Delsarte–Yudin bounds for 42 particles on the sphere S³ with the harmonic contact repulsion max(0, 1 − r/1.1)²

N = 42 classical particles lie on the unit sphere in ℝ⁴, and r is the chord between two. The energy E sums max(0, 1 − r/1.1)² over all 861 pairs, and E₀ is its minimum. Particles may coincide.

Bounds are rounded outwards (lower ones down, upper ones up). Gaps and the slack on the trial come from the printed bounds, and shares of the slack are rounded so that they add up.

Write max(0, 1 − r/1.1)² as f(t), with t = x·y = 1 − r²/2. The zonal polynomials of S³ are P₁ = t, P₂ = (4t² − 1)/3, P₃ = 2t³ − t, P₄ = (16t⁴ − 12t² + 1)/5, P₅ = (16t⁵ − 16t³ + 3t)/3, … By the addition theorem, each structure factor S_k = 1 + (1/21) Σ_pairs P_k(t) is a sum of squares. For h = Σ c_k P_k,
E = 882 c₀ − 21 h(1) + Σ_pairs (f − h) + 21 Σ_(k≥1) c_k S_k,
so E₀ ≥ 882 c₀ − 21 h(1) if h ≤ f and c₁, c₂, … ≥ 0. Numerically f = 0.0270 + 0.0897 P₁ + 0.147 P₂ + 0.164 P₃ + 0.137 P₄ + 0.0869 P₅ + 0.0446 P₆ + 0.0257 P₇ + 0.0251 P₈ + … No coefficient with 1 ≤ k ≤ 20 is below −10⁻⁵.

Linear programs find h, and interval arithmetic proves h ≤ f. The dual optimum (uncertified) gives a particle w partners at each contact point t, and its first negative S_k shows the least degree worth trying next. Up to degree 2 nothing beats h = 0 noticeably.
degree | t (w) with w ≥ 0.01 | f(t) | lower bound | next S_k ≤ −0.002 (k ≤ 20) | seconds
3 | −0.522 (19.8), 0.44 (21.2) | 0, 0.001 | 0.65 | S₄ = −6.4 | 0.08
4 | −1 (2.7), −0.314 (21.9), 0.53 (16.3) | 0, 0, 0.014 | 4.82 | S₅ = −6.0 | 0.08
5 | −0.733 (9.2), −0.081 (19.5), 0.6 (12.3) | 0, 0, 0.035 | 8.96 | S₆ = −2.6 | 0.07
7 | −1 (0.48), −0.711 (8.5), −0.133 (17.5), 0.503 (12.5), 0.794 (2) | 0, 0, 0, 0.009, 0.173 | 9.534 | S₉ = −3.6 | 0.07
9 | −0.836 (4.1), −0.54 (7.5), −0.071 (15.8), 0.514 (11.3), 0.768 (2.3) | 0, 0, 0, 0.011, 0.145 | 9.646 | S₁₀ = −1.6 | 0.08
12 | −0.799 (6), −0.417 (7.4), −0.057 (13.7), 0.5 (11.2), 0.76 (2.7) | 0, 0, 0, 0.008, 0.137 | 9.684 | S₁₄ = −0.57 | 0.08
20 | −0.803 (5.7), −0.492 (4.3), −0.3 (4.8), −0.042 (12.4), 0.501 (11.1), 0.759 (2.7) | 0, 0, 0, 0, 0.008, 0.136 | 9.697 | – | 0.1

The best of 300 descents has, numerically, 15 kinds of site, with t from −0.991 to 0.731. Its S_k start 0.00013, 0.0022, 0.00057, 0.0034, 0.0042, 0.12, 1.8, 3.0. Its verified energy gives 9.697 ≤ E₀ ≤ 10.031. Relative to the upper bound, the gap is 94% at degree 3, 52% at 4, 11% at 5, 5.0% at 7, 3.8% at 9, 3.5% at 12 and 3.3% at 20.

A short certificate is exactly
h = 0.0248 + 0.0839 P₁ + 0.1371 P₂ + 0.1499 P₃ + 0.1131 P₄ + 0.0578 P₅ + 0.0133 P₆ + 0.0033 P₉,
with h ≤ f proved on 25 subintervals. It has h(1) = 0.5832 against f(1) = 1, so E₀ ≥ 9.626. Its slack on the trial is 0.405. From unrounded values, the S_k supply 18.4% of that, including S₆ (8.0%) and S₉ (5.1%). The table shares out the rest, assigning the trial's pairs to the nearest local minimum of f − h.
t | P₁, P₂, P₃, P₄, P₅, P₆, P₉ | f | h | pairs | share of slack
−0.838 | −0.838, 0.603, −0.339, 0.093, 0.097, −0.205, 0.09 | 0 | −0.00002 | 81 | 13.5%
−0.542 | −0.542, 0.058, 0.224, −0.229, 0.058, 0.11, 0.063 | 0 | −0.00004 | 164 | 4.3%
−0.07 | −0.07, −0.327, 0.069, 0.188, −0.068, −0.126, −0.065 | 0 | −0.00002 | 341 | 25.9%
0.514 | 0.514, 0.019, −0.242, −0.211, −0.019, 0.134, −0.09 | 0.01076 | 0.01074 | 178 | 26.9%
0.768 | 0.768, 0.453, 0.138, −0.102, −0.223, −0.22, 0.097 | 0.14497 | 0.14496 | 97 | 11.0%

The same h gives E₀ ≥ 0.0124N² − 0.2916N for every N.
N | lower | upper
40 | 8.176 | 8.599
41 | 8.888 | 9.264
42 | 9.626 | 10.031
43 | 10.388 | 10.817
44 | 11.176 | 11.624